The one-dimensional soft-Coulomb model of [H–He–H–H–H]³⁺

Three electrons on a continuous line repel by w(r) = 1/√(r² + 0.25), in atomic units. Fixed nuclei of charges 1, 2, 1, 1 and 1 at x = −6.5, −2.5, 1.5, 4.5 and 6.5 attract each with v(x) = −1/√((x + 6.5)² + 0.25) − 2/√((x + 2.5)² + 0.25) − 1/√((x − 1.5)² + 0.25) − 1/√((x − 4.5)² + 0.25) − 1/√((x − 6.5)² + 0.25). E is the lowest quartet, and E′ the second quartet. Nuclear repulsion is not included.

Bounds, including those on v, orbital energies and Onsager's cost, are rounded outwards (lower ones down, upper ones up). Gaps come from the printed numbers.

Cutting the line at ±12 with Neumann conditions can only lower E, and v ≥ −0.602 outside. With one, two or three electrons out there, their repulsion dropped and the rest bounded as below, the energy is at least −5.835 − 0.602 = −6.437, −3.440 − 2 × 0.602 = −4.644 or −3 × 0.602 = −1.806. So a lower bound for |x| < 12 holds on the whole line, up to −6.437.

At the nuclei, v(−6.5) = −2 − 2/√16.25 − 1/√64.25 − 1/√121.25 − 1/√169.25 = −2.789, v(−2.5) = −1/√16.25 − 4 − 1/√16.25 − 1/√49.25 − 1/√81.25 = −4.750, v(1.5) = −1/√64.25 − 2/√16.25 − 2 − 1/√9.25 − 1/√25.25 = −3.149, v(4.5) = −1/√121.25 − 2/√49.25 − 1/√9.25 − 2 − 1/√4.25 = −3.190 and v(6.5) = −1/√169.25 − 2/√81.25 − 1/√25.25 − 1/√4.25 − 2 = −2.983. Inside the cuts, orbitals 1 to 6 have energies of at least −3.440, −2.537, −2.360, −2.036, −2.000, −1.867. Dropping w gives E ≥ −3.440 − 2.537 − 2.360 = −8.337.

Onsager: w is positive definite, so the three electrons with countercharges 0.3, 0.8, 0.4, 0.5 and 0.4 at −6.5, −2.5, 1.5, 4.5 and 6.5 have energy ≥ 0, self-terms included. In place of their repulsion, v becomes −0.7/√((x + 6.5)² + 0.25) − 1.2/√((x + 2.5)² + 0.25) − 0.6/√((x − 1.5)² + 0.25) − 0.5/√((x − 4.5)² + 0.25) − 0.6/√((x − 6.5)² + 0.25), at a cost of ½(3 + 0.3² + 0.8² + 0.4² + 0.5² + 0.4²)w(0) + 0.2w(2) + 0.2w(3) + 0.56w(4) + 0.16w(5) + 0.4w(7) + 0.12w(8) + 0.32w(9) + 0.15w(11) + 0.12w(13) ≤ 4.764. The new levels inside the cuts give E ≥ −1.938 − 1.401 − 1.294 − 4.764 = −9.397, worse than dropping w.

A preliminary trial state gives E ≤ −7.64. Bazley's inequality w ≥ P[P(w + c)⁻¹P]⁻¹P − c holds for any projection P and shift c > 0. If P keeps the orbital products with energy under the cutoff −7.64 + 3c, all others stay at or above −7.64, and a finite matrix gives the bound. Projected singly, the pairs in the orbitals (1,2,3), even or odd under exchange, would trade means for harmonic means:
pair | number | ⟨w⟩ | 1/⟨1/(w + 0.2)⟩ − 0.2
(1,2) odd | 1 | 0.148 − 0.0001 ≈ 0.148 | 0.143
(1,3) odd | 1 | 0.259 − 0.003 ≈ 0.256 | 0.236
(2,3) odd | 1 | 0.472 − 0.156 ≈ 0.316 | 0.287
First order is about −8.337 + 0.148 + 0.256 + 0.316 ≈ −7.617. The cutoff −7.04 keeps 13 quartets and gives −7.649. The best trial state's main configurations in the first eight orbitals have these uncertified weights.
orbitals | energy | in that matrix's lowest state | in the best trial state
(1,2,3) | −3.440 − 2.537 − 2.360 = −8.337 | 0.9661 | 0.9598
(1,3,5) | −3.440 − 2.360 − 2.000 = −7.800 | 0.0236 | 0.0270
(1,3,4) | −3.440 − 2.360 − 2.036 = −7.836 | 0.0031 | 0.0034
(1,2,5) | −3.440 − 2.537 − 2.000 = −7.977 | 0.0026 | 0.0024
(1,3,6) | −3.440 − 2.360 − 1.867 = −7.667 | 0.0014 | 0.0016
(1,2,4) | −3.440 − 2.537 − 2.036 = −8.013 | 0.0012 | 0.0015
(1,2,6) | −3.440 − 2.537 − 1.867 = −7.844 | 0.0011 | 0.0011
all others | – | 0.0009 | 0.0032

Rayleigh–Ritz with walls at ±12 gives upper bounds, and gaps are relative to w's effect, 0.694.
c | cutoff | Neumann states | lower | upper | gap | time
0.2 | −7.04 | 13 | −7.6486 | −7.6393 | 1.3% | 70 ms
0.5 | −6.14 | 48 | −7.6444 | −7.6426 | 0.26% | 80 ms
1 | −4.64 | 188 | −7.64350 | −7.64316 | 0.049% | 0.13 s
2 | −1.64 | 884 | −7.643317 | −7.643251 | 0.0095% | 0.62 s
So −7.643317 ≤ E ≤ −7.643251. The trial state has ⟨Σw⟩ ≈ 0.669 and largest natural occupations 1.000, 0.999, 0.999, 0.001, with under 0.01, 1.01, 0.94, 0.55 and 0.50 electrons nearest to x = −6.5, −2.5, 1.5, 4.5 and 6.5.

The same method encloses the other state.
state | bound without w (inside the cuts) | main orbitals and weight | lower | upper | minus E
second quartet | −8.013 | (1,2,4), 72% | −7.475596 | −7.475561 | [0.167655, 0.167756]

Moving the five nuclei gives:
spacings | nuclear repulsion | that plus E | E′ − E
3, 3, 2, 1 | 4.1555 | [−4.72570, −4.72515] | [0.23150, 0.23229]
3.5, 3.5, 2.5, 1.5 | 3.3408 | [−4.83903, −4.83866] | [0.20296, 0.20353]
4, 4, 3, 2 | 2.80446096 | [−4.838857, −4.838790] | [0.167655, 0.167756]
4.5, 4.5, 3.5, 2.5 | 2.4219 | [−4.81557, −4.81551] | [0.13630, 0.13643]
5.5, 5.5, 4.5, 3.5 | 1.9085 | [−4.78660, −4.78657] | [0.08879, 0.08885]
So along this path the total has a local minimum between (3, 3, 2, 1) and (4.5, 4.5, 3.5, 2.5).